The best order of 8 unequal parallel dipoles on a ring

8 classical particles move on a circle of radius 1: 5 of kind A (moment q = 1), 1 of kind B (moment q = 4) and 2 of kind C (moment q = 9). A pair at chord distance r adds qq′/r³. Find the order in the ground state, and enclose its energy E₀.

Bounds, including the cost of other orders, are rounded outwards (lower ones down, upper ones up), and the closest rival's energy down and its slack up. Percentages come from the printed bounds.

Clusters first. Each pair is best off diametrically opposite, which gives AA 10 × 0.125, AB 5 × 0.5, AC 10 × 1.125, BC 2 × 4.5, CC 1 × 10.125. So E₀ ≥ 34.125. The sum of a triple's three such pair energies has the minimum (certified as below) AAA 0.577 (×10), AAB 1.616 (×10), AAC 3.181 (×20), ABC 8.111 (×10), ACC 15.601 (×5), BCC 28.496 (×1). Each pair lies in 6 triples, and dividing the total by 6 gives E₀ ≥ 45.52. The 70 clusters of 4, divided by 15, give 58.27. The 56 clusters of 5, divided by 20, give 74.00.

In a fixed cyclic order a pair's angle θ stays between 0 and 2π, and with r = 2 sin(θ/2) its energy has a second derivative of at least (3/32)qq′. Under shifts δ with Σqδ = 0, the pairs' Taylor terms ½ × (3/32)qq′(δ − δ′)² add up to (81/64)Σqδ², as Σq = 27. So trial angles with net torques G (per radian) bound their whole order by E ≥ E_trial − Σ (16/81)G²/q. Take AABACAAC at 0, 30.9, 73.3, 117, 170.5, 223.3, 254.9, 307.8 degrees. For each later particle, a row gives the distance, the pair energy and the torque on that particle, each calculated from the angles.
A₁ | 0.533, 6.6118, 35.884 | 1.194, 2.3508, 4.739 | 1.705, 0.2017, 0.185 | 1.993, 1.1367, 0.142 | 1.859, 0.1557, −0.093 | 1.588, 0.2498, −0.287 | 0.88, 13.2122, −40.454
A₂ | 0.723, 10.573, 40.888 | 1.365, 0.393, 0.631 | 1.877, 1.361, 0.751 | 1.988, 0.1272, −0.021 | 1.854, 0.1568, −0.095 | 1.327, 3.8554, −6.525
B₃ | 0.744, 9.6988, 36.281 | 1.5, 10.6619, 14.1 | 1.932, 0.5548, 0.223 | 2, 0.5001, −0.01 | 1.778, 6.4045, −4.948
A₄ | 0.9, 12.3376, 36.716 | 1.6, 0.244, 0.274 | 1.867, 0.1538, 0.089 | 1.991, 1.1401, −0.162
C₅ | 0.889, 12.798, 38.672 | 1.343, 3.7118, 6.14 | 1.863, 12.5321, 7.348
A₆ | 0.545, 6.1924, 32.825 | 1.345, 3.7011, 6.112
A₇ | 0.891, 12.7307, 38.385
particle | G | slack
A₁ | −0.116 | 0.0027
A₂ | 0.255 | 0.013
B₃ | −0.019 | 1.8×10⁻⁵
A₄ | 0.18 | 0.0064
C₅ | −0.451 | 0.0045
A₆ | 0.118 | 0.0028
A₇ | 0.277 | 0.015
C₈ | −0.244 | 0.0013
The rows' pair energies sum to 23.9187 + 16.4664 + 27.8201 + 13.8755 + 29.0419 + 9.8935 + 12.7307. The minimum for AABACAAC is therefore in [133.701, 133.747].

trial for AABACAAC | lower | upper | gap/E₀
equal spacing | −2499 | 152 | 2000%
equilibrium rounded to 5° | −87 | 136 | 167%
equilibrium rounded to 1° | 130.9 | 133.8 | 2.2%
equilibrium rounded to 0.1° | 133.701 | 133.747 | 0.034%
Measured from the final upper bound, the cluster bounds leave 74%, 66%, 56% and 45%.

The closest rival, AAACABAC, taken at 0, 30.6, 61.3, 113.3, 166.8, 210.6, 254.5, 308, has the torques −0.037, 0.513, −0.445, 0.168, −0.135, 0.381, −0.189, −0.256, so it can't go below its energy less its slack, 134.118 − 0.112 = 134.006. Certifying all 12 orders (up to rotation and reflection) at their equilibria, in interval arithmetic, took 0.03 s.
rank | order | spacings, each to the nearest degree | E, at least
1 | AABACAAC | 31, 42, 44, 53, 53, 32, 53, 52 | 133.7462
2 | AAACABAC | 31, 31, 52, 53, 44, 44, 53, 52 | 134.117
3 | AABAACAC | 31, 42, 42, 31, 52, 55, 55, 52 | 135.08
4 | AAABACAC | 30, 30, 42, 43, 53, 55, 55, 52 | 135.95
5 | AAACAABC | 30, 30, 52, 52, 31, 42, 70, 52 | 136.85
6 | AAABCAAC | 30, 30, 42, 70, 53, 31, 52, 51 | 137.37
7 | AAAACABC | 30, 30, 30, 51, 53, 44, 71, 51 | 138.14
8 | AAAABCAC | 30, 29, 30, 41, 70, 55, 54, 51 | 140.00
9 | AAABAACC | 30, 30, 41, 42, 30, 51, 85, 51 | 141.58
10 | AAAABACC | 30, 29, 29, 41, 43, 53, 85, 51 | 142.86
11 | AAAAACBC | 30, 29, 29, 30, 51, 71, 71, 51 | 142.98
12 | AAAAABCC | 29, 29, 29, 29, 41, 69, 84, 50 | 147.30
The first equilibrium's energy is at most 133.7463. So 133.7462 ≤ E₀ ≤ 133.7463, and the ground state is AABACAAC. Any inequivalent order costs at least 0.37 more, about 0.28% of E₀.